LiHe₃⁸⁺ as a flat trigonal pyramid: a lower bound from the local energy of a combination of Slater functions

An electron moves around these fixed nuclei, with positions (x, y, z) in bohr:
  1: charge 3 at (0, 0, 0.19)
  2: charge 2 at (0.92, 0, −0.21)
  3: charge 2 at (−0.46, 0.8, −0.21)
  4: charge 2 at (−0.46, −0.8, −0.21)
E is the ground-state energy. In atomic units, without the constant repulsion between the nuclei, H = −∇²/2 + V, where V is the sum over the nuclei of −(charge)/(distance from the nucleus). Write Δ for ∇².
A variational calculation with many Gaussians gives E ≈ −10.59 (computed). The task is to prove a lower bound without a basis set.

Terms that are alike share a coefficient, and are written as sums:
  Σ is over all the nuclei
  Σ_A is over nucleus 1
  Σ_B is over nuclei 2, 3 and 4
  Σ_K is over the pairs (1, 2), (1, 3) and (1, 4), 1.0 apart
Inside a sum, a is the electron's distance from the first nucleus and b from the second. So |∇a| = 1 and Δa = 2/a, and c = ∇a·∇b is the cosine of the angle between the directions to the two nuclei. Also r² = x² + y² + z².

For a positive function P, which may have cusps but no kink across a surface, the local energy of φ = P is
  W = Hφ/φ = V − ΔP/(2P).
For any state ψ, integration by parts gives ⟨ψ|H − W|ψ⟩ = ∫|∇ψ − ψ∇φ/φ|²/2 ≥ 0, so E ≥ inf W (Barta's inequality). If P is a linear combination of fixed functions, W ≥ a given bound is one linear constraint on the coefficients for each point, so the best bound comes from linear programs, and needs no integrals. Only a few constraints are active. Adding a multiple of f to P changes W at the rate ((V − W)f − Δf/2)/P. The sum of these rates, weighted by the active constraints' Lagrange multipliers, is the rate at which the best bound starts to change, so it gives the coefficient's sign. The exception is an f that outgrows P far away, as a negative coefficient would then make P negative. Limits are for ε → 0⁺. Where W diverges, the constraint is that its leading coefficient is not negative, and the rates are those of that coefficient. The rates use the printed coefficients. Multipliers and optimized values are only computed. The multipliers add up to 1, apart from those where W diverges, and negligible ones are left out. “Proved” means that P > 0 and W ≥ the bound were verified for all configurations by interval arithmetic on boxes, with 1/r as a coordinate far away, and with each pole bounded through its coefficient. Proved bounds are rounded down, and the gaps and their percentages come from the bounds and E as printed.

Far away, W tends to −k²/2 if P falls off as exp(−kr), so the bound can only approach E if k ≤ √(−2E) ≈ 4.60. Start with equal orbitals on all the nuclei, P = Σ(exp(−4.1a)). At a nucleus, W has a pole with coefficient 4.1/P minus the charge. For one nucleus of each kind:
  nucleus 1: P ≈ 1.049, coefficient 0.908
  nucleus 2: P ≈ 1.019, coefficient 2.024
No pole is negative, and E ≥ −14.1 is proved, which leaves a gap of 3.5 to the computed E. W is lowest at (0.25, 0, −0.24), 0.50 from nucleus 1, which is constraint (1).

Each new term comes from a scan of simple ones, with exponents and constants sized from the variational calculation. Every candidate in turn is added, with all the coefficients roughly optimized, and is set aside if that fails or makes them very large. One of the rest is picked by how close its bound comes to the computed E, with a penalty for a long formula. The other candidates shown are sampled afterwards, favouring those that gain, but leaving out any that beat it or nearly tie. Pairs of the candidates shown are tried too, though some may be skipped. A pair is kept only if it looks clearly better than those tried that include the term picked and have no tiny coefficient. The search also tries dropping a term that it added earlier. These tries are reported only when they are adopted.

Round 1. About 60 candidates are tried for a term βf, including these:
  f = Σ_K(exp(−4.1a)/(1 + b)), Δf = Σ_K((−8.2/(a(1 + b)) + 16.81/(1 + b) − 2/(b(1 + b)²) + 8.2c/(1 + b)² + 2/(1 + b)³) exp(−4.1a)).
  f = Σ_B(a² exp(−15a)), Δf = Σ_B((6 − 90a + 225a²) exp(−15a)).
  f = Σ_K(ab exp(−3a − 3b)), Δf = Σ_K((2a/b + 2b/a − 6a(2 + c) − 6b(2 + c) + 2c + 18ab(1 + c)) exp(−3a − 3b)).
  f = Σ_K(exp(−2.05a − 2.05b)), Δf = Σ_K((−4.1/a − 4.1/b + 8.405(1 + c)) exp(−2.05a − 2.05b)).
  f = z exp(−4.1√(0.5 + r²))/(0.5 + r²), Δf = (−20.5z/((0.5 + r²)√(0.5 + r²)) − 10z/(0.5 + r²)² + 16.81r²z/(0.5 + r²)² + 20.5r²z/((0.5 + r²)²√(0.5 + r²)) + 8r²z/(0.5 + r²)³) exp(−4.1√(0.5 + r²)).
  f = Σ_K(exp(−2.05a − 4.1b)), Δf = Σ_K((−4.1/a − 8.2/b + 4.2025(5 + 4c)) exp(−2.05a − 4.1b)).
  f = Σ_K(exp(−0.82a − 3.28b)), Δf = Σ_K((−1.64/a − 6.56/b + 0.6724(17 + 8c)) exp(−0.82a − 3.28b)).
With all the coefficients optimized again:
  f | rate at (1) | best β | bound
  Σ_K(exp(−4.1a)/(1 + b)) | 1.4 | 2.9 | −13.6
  Σ_B(a² exp(−15a)) | −0.0045 | −54 | −14.0
  Σ_K(ab exp(−3a − 3b)) | 0.54 | 4.3 | −12.7
  Σ_K(exp(−2.05a − 2.05b)) | 3.2 | 2.0 | −12.0
  z exp(−4.1√(0.5 + r²))/(0.5 + r²) | −1.2 | −0.64 | −13.9
  Σ_K(exp(−2.05a − 4.1b)) | 0.34 | no gain (meaning under about 1% of what is left to gain)
  Σ_K(exp(−0.82a − 3.28b)) | 1.0 | 0.88 | −13.8
Keep Σ_K(exp(−2.05a − 2.05b)), so that P = Σ(exp(−4.1a)) + β Σ_K(exp(−2.05a − 2.05b)).
With β = 2, E ≥ −12.04 is proved, which leaves a gap of 1.5.
At the optimum, the active constraints are:
  (1) (0, 0, −0.39), 0.58 from nucleus 1: multiplier 0.57
  (2) (0, 0, 0.43), 0.24 from nucleus 1: multiplier 0.43

Round 2. About 55 candidates are tried for a term γf, including these:
  f = Σ_K((b² − a²) exp(−6b)), Δf = Σ_K((12a²/b − 36b − 36a² + 24ac + 36b²) exp(−6b)).
  f = Σ_K(a exp(−4.1b)), Δf = Σ_K((2/a − 8.2a/b + 16.81a − 8.2c) exp(−4.1b)). It outgrows P far away, so γ ≥ 0.
  f = Σ_K(exp(−4.1b)/(0.5 + a)), Δf = Σ_K((−8.2/(b(0.5 + a)) + 16.81/(0.5 + a) − 2/(a(0.5 + a)²) + 8.2c/(0.5 + a)² + 2/(0.5 + a)³) exp(−4.1b)).
  f = Σ_K((b − a) exp(−4.1b)), Δf = Σ_K((−2/a + 2/b − 8.2(b − a)/b + 8.2(c − 1) + 16.81(b − a)) exp(−4.1b)).
With all the coefficients optimized again:
  f | rates at (1), (2) | weighted sum | best γ | bound
  Σ_K((b² − a²) exp(−6b)) | 0.097, −0.048 | 0.035 | no gain
  Σ_K(a exp(−4.1b)) | −0.46, −0.17 | −0.34 | no gain
  Σ_K(exp(−4.1b)/(0.5 + a)) | −0.50, −0.52 | −0.51 | −1.2 | −11.37
  Σ_K((b − a) exp(−4.1b)) | 0.41, −0.17 | 0.16 | 0.66 | −11.95
Keep Σ_K(exp(−4.1b)/(0.5 + a)), so that P = Σ(exp(−4.1a)) + β Σ_K(exp(−2.05a − 2.05b)) + γ Σ_K(exp(−4.1b)/(0.5 + a)).
With γ = −1.16 and β = 1.8, E ≥ −11.39 is proved, which leaves a gap of 0.80.

Round 3. So far k = 4.1. Try other values in P = Σ(exp(−ka)) + β Σ_K(exp(−0.5ka − 0.5kb)) + γ Σ_K(exp(−kb)/(0.5 + a)), optimizing the coefficients for each:
  k = 3.3: −12.97
  k = 3.6: −11.93
  k = 4: −11.28
  k = 4.1: −11.37
  k = 4.3: −11.73
  k = 4.6: −12.55
Keep k = 4, so that P = Σ(exp(−4a)) + β Σ_K(exp(−2a − 2b)) + γ Σ_K(exp(−4b)/(0.5 + a)).
With γ = −1.15 and β = 1.8, E ≥ −11.3 is proved, which leaves a gap of 0.71.
At the optimum, the active constraints are:
  (1) (0, 0, 0.49), 0.30 from nucleus 1: multiplier 0.51
  (2) (0, 0, −0.22), 0.41 from nucleus 1: multiplier 0.39
  (3) (0.67, 0, −0.13), 0.26 from nucleus 2: multiplier 0.1

Round 4. About 55 candidates are tried for a term δf, including these:
  f = Σ_A(a² exp(−6a)), Δf = Σ_A((6 − 36a + 36a²) exp(−6a)).
  f = Σ_K(exp(−3.2a − 0.8b)), Δf = Σ_K((−6.4/a − 1.6/b + 0.64(17 + 8c)) exp(−3.2a − 0.8b)).
  f = Σ_K(ab exp(−3a − 3b)).
  f = Σ_A(a exp(−4a)), Δf = Σ_A((2/a − 16 + 16a) exp(−4a)). It outgrows P far away, so δ ≥ 0.
  f = Σ_K(exp(−4b)/(1 + a)), Δf = Σ_K((−8/(b(1 + a)) + 16/(1 + a) − 2/(a(1 + a)²) + 8c/(1 + a)² + 2/(1 + a)³) exp(−4b)).
  f = Σ_A(a² exp(−15a)), Δf = Σ_A((6 − 90a + 225a²) exp(−15a)).
With all the coefficients optimized again:
  f | rates at (1), (2), (3) | weighted sum | best δ | bound
  Σ_A(a² exp(−6a)) | 0.12, 0.14, −0.044 | 0.11 | 0.56 | −11.24
  Σ_K(exp(−3.2a − 0.8b)) | 0.38, 0.45, −0.71 | 0.30 | 1.4 | −11.20
  Σ_K(ab exp(−3a − 3b)) | 0.020, 0.093, −0.021 | 0.044 | 0.48 | −11.26
  Σ_A(a exp(−4a)) | 0.57, 0.43, −0.24 | 0.43 | 0.23 | −11.22
  Σ_K(exp(−4b)/(1 + a)) | −0.322, −0.486, 3.48 | −0.0058 | no gain
  Σ_A(a² exp(−15a)) | 0.00048, −0.015, −0.0013 | −0.0057 | no gain
Keep Σ_K(exp(−3.2a − 0.8b)), so that P = Σ(exp(−4a)) + β Σ_K(exp(−2a − 2b)) + γ Σ_K(exp(−4b)/(0.5 + a)) + δ Σ_K(exp(−3.2a − 0.8b)).
With δ = 1, γ = −1.1 and β = 2.1, E ≥ −11.22 is proved, which leaves a gap of 0.63.

Round 5. About 55 candidates are tried for a term ηf, including these:
  f = Σ_K(a exp(−4b)), Δf = Σ_K((2/a − 8a/b + 16a − 8c) exp(−4b)). It outgrows P far away, so η ≥ 0.
  f = Σ_K(ab exp(−3a − 3b)).
  f = Σ_A(exp(−4a)), Δf = Σ_A((16 − 8/a) exp(−4a)).
  f = z² exp(−4√(0.2 + r²))/(0.2 + r²), Δf = (2/(0.2 + r²) − 28z²/((0.2 + r²)√(0.2 + r²)) − 14z²/(0.2 + r²)² + 16r²z²/(0.2 + r²)² + 20r²z²/((0.2 + r²)²√(0.2 + r²)) + 8r²z²/(0.2 + r²)³) exp(−4√(0.2 + r²)).
  f = Σ_K(exp(−2a − 4b)), Δf = Σ_K((−4/a − 8/b + 20 + 16c) exp(−2a − 4b)).
  f = Σ_K(exp(−2a − 2b)/(a + b)), Δf = Σ_K((−4/(a(a + b)) − 4/(b(a + b)) + 8(1 + c)/(a + b) − 2/(a(a + b)²) − 2/(b(a + b)²) + 8(1 + c)/(a + b)² + 4(1 + c)/(a + b)³) exp(−2a − 2b)).
With all the coefficients optimized again:
  f | best η | bound
  Σ_K(a exp(−4b)) | no gain
  Σ_K(ab exp(−3a − 3b)) | 3.4 | −11.10
  Σ_A(exp(−4a)) | no gain
  z² exp(−4√(0.2 + r²))/(0.2 + r²) | 1.0 | −10.99
  Σ_K(exp(−2a − 4b)) | no gain
  Σ_K(exp(−2a − 2b)/(a + b)) | −2.0 | −11.07
Keep z² exp(−4√(0.2 + r²))/(0.2 + r²), so that P = Σ(exp(−4a)) + β Σ_K(exp(−2a − 2b)) + γ Σ_K(exp(−4b)/(0.5 + a)) + δ Σ_K(exp(−3.2a − 0.8b)) + ηz² exp(−4√(0.2 + r²))/(0.2 + r²).
With η = 1, δ = 2, γ = −1.08 and β = 2.75, E ≥ −11 is proved, which leaves a gap of 0.41.
At the optimum, the active constraints are:
  (1) (0.26, 0.45, −0.14), 0.62 from nucleus 1: multiplier 0.59
  (2) (0, 0, 0.38), 0.19 from nucleus 1: multiplier 0.35
  (3) (0.73, 0, −0.17), 0.19 from nucleus 2: multiplier 0.06

Round 6. About 55 candidates are tried for a term ζf, including these:
  f = z exp(−4√(0.5 + r²))/(0.5 + r²), Δf = (−20z/((0.5 + r²)√(0.5 + r²)) − 10z/(0.5 + r²)² + 16r²z/(0.5 + r²)² + 20r²z/((0.5 + r²)²√(0.5 + r²)) + 8r²z/(0.5 + r²)³) exp(−4√(0.5 + r²)).
  f = Σ_K(ab exp(−3a − 3b)).
  f = Σ_K(exp(−4a − 2b)), Δf = Σ_K((−8/a − 4/b + 20 + 16c) exp(−4a − 2b)).
  f = z² exp(−4√(0.5 + r²))/(0.5 + r²), Δf = (2/(0.5 + r²) − 28z²/((0.5 + r²)√(0.5 + r²)) − 14z²/(0.5 + r²)² + 16r²z²/(0.5 + r²)² + 20r²z²/((0.5 + r²)²√(0.5 + r²)) + 8r²z²/(0.5 + r²)³) exp(−4√(0.5 + r²)).
  f = Σ_A(a² exp(−15a)).
  f = Σ_A(a exp(−6a)), Δf = Σ_A((2/a − 24 + 36a) exp(−6a)).
  f = z exp(−6√(0.5 + r²)), Δf = (36r²z/(0.5 + r²) + 6r²z/((0.5 + r²)√(0.5 + r²)) − 30z/√(0.5 + r²)) exp(−6√(0.5 + r²)).
With all the coefficients optimized again:
  f | rates at (1), (2), (3) | weighted sum | best ζ | bound
  z exp(−4√(0.5 + r²))/(0.5 + r²) | −0.051, 0.038, 0.0092 | −0.016 | −0.66 | −10.98
  Σ_K(ab exp(−3a − 3b)) | 0.060, −0.044, −0.11 | 0.013 | 3.2 | −10.96
  Σ_K(exp(−4a − 2b)) | −0.11, −0.11, 0.16 | −0.094 | −0.86 | −10.92
  z² exp(−4√(0.5 + r²))/(0.5 + r²) | −0.030, 0.019, −0.018 | −0.012 | −2.4 | −10.96
  Σ_A(a² exp(−15a)) | −0.0021, 0.026, −0.00029 | 0.0078 | 2.4 | −10.97
  Σ_A(a exp(−6a)) | −0.026, 0.18, −0.084 | 0.043 | 0.28 | −10.98
  z exp(−6√(0.5 + r²)) | −0.0071, 0.0044, 0.0010 | −0.0026 | −6.3 | −10.98
Keep Σ_K(exp(−4a − 2b)), so that P = Σ(exp(−4a)) + β Σ_K(exp(−2a − 2b)) + γ Σ_K(exp(−4b)/(0.5 + a)) + δ Σ_K(exp(−3.2a − 0.8b)) + ηz² exp(−4√(0.2 + r²))/(0.2 + r²) + ζ Σ_K(exp(−4a − 2b)).
With ζ = −0.9, η = 0.5, δ = 2, γ = −0.95 and β = 2.48, E ≥ −10.94 is proved, which leaves a gap of 0.35.
At the optimum, the active constraints are:
  (1) (0.26, 0.44, −0.25), 0.67 from nucleus 1: multiplier 0.52
  (2) (0, 0, 0.31), 0.12 from nucleus 1: multiplier 0.29
  (3) (0.6, 0, −0.18), 0.32 from nucleus 2: multiplier 0.19

Round 7. About 50 candidates are tried for a term κf, including these:
  f = Σ_K((a² − b²) exp(−6a)), Δf = Σ_K((−36a + 12b²/a + 36a² − 36b² + 24bc) exp(−6a)).
  f = Σ_A(a exp(−4a)). It outgrows P far away, so κ ≥ 0.
  f = Σ_B(exp(−4a)/(1 + a)), Δf = Σ_B((−8/(a(1 + a)) + 16/(1 + a) − 2/(a(1 + a)²) + 8/(1 + a)² + 2/(1 + a)³) exp(−4a)).
  f = Σ_A(exp(−6a)), Δf = Σ_A((36 − 12/a) exp(−6a)).
  f = Σ_K(exp(−2a − 2b)/(a + b)).
With all the coefficients optimized again:
  f | rates at (1), (2), (3) | weighted sum | best κ | bound
  Σ_K((a² − b²) exp(−6a)) | 0.71, −9.3, 0.61 | −2.2 | −0.18 | −10.81
  Σ_A(a exp(−4a)) | 0.12, −0.79, −0.065 | −0.18 | no gain
  Σ_B(exp(−4a)/(1 + a)) | −0.33, −0.19, 0.12 | −0.20 | −0.26 | −10.87
  Σ_A(exp(−6a)) | −0.23, 2.1, −0.22 | 0.45 | 1.8 | −10.77
  Σ_K(exp(−2a − 2b)/(a + b)) | −0.149, −0.545, 1.39 | 0.029 | 0.34 | −10.92
Keep Σ_A(exp(−6a)), so that P = Σ(exp(−4a)) + β Σ_K(exp(−2a − 2b)) + γ Σ_K(exp(−4b)/(0.5 + a)) + δ Σ_K(exp(−3.2a − 0.8b)) + ηz² exp(−4√(0.2 + r²))/(0.2 + r²) + ζ Σ_K(exp(−4a − 2b)) + κ Σ_A(exp(−6a)).
With κ = 2, ζ = −13, η = 0.8, δ = 13.4, γ = −0.2 and β = 9.5, E ≥ −10.778 is proved, which leaves a gap of 0.19.

In all, P = Σ(exp(−4a)) + 9.5 Σ_K(exp(−2a − 2b)) − 0.2 Σ_K(exp(−4b)/(0.5 + a)) + 13.4 Σ_K(exp(−3.2a − 0.8b)) + 0.8z² exp(−4√(0.2 + r²))/(0.2 + r²) − 13 Σ_K(exp(−4a − 2b)) + 2 Σ_A(exp(−6a))
gives E ≥ −10.778. The gap is 1.8% of the binding energy, −E.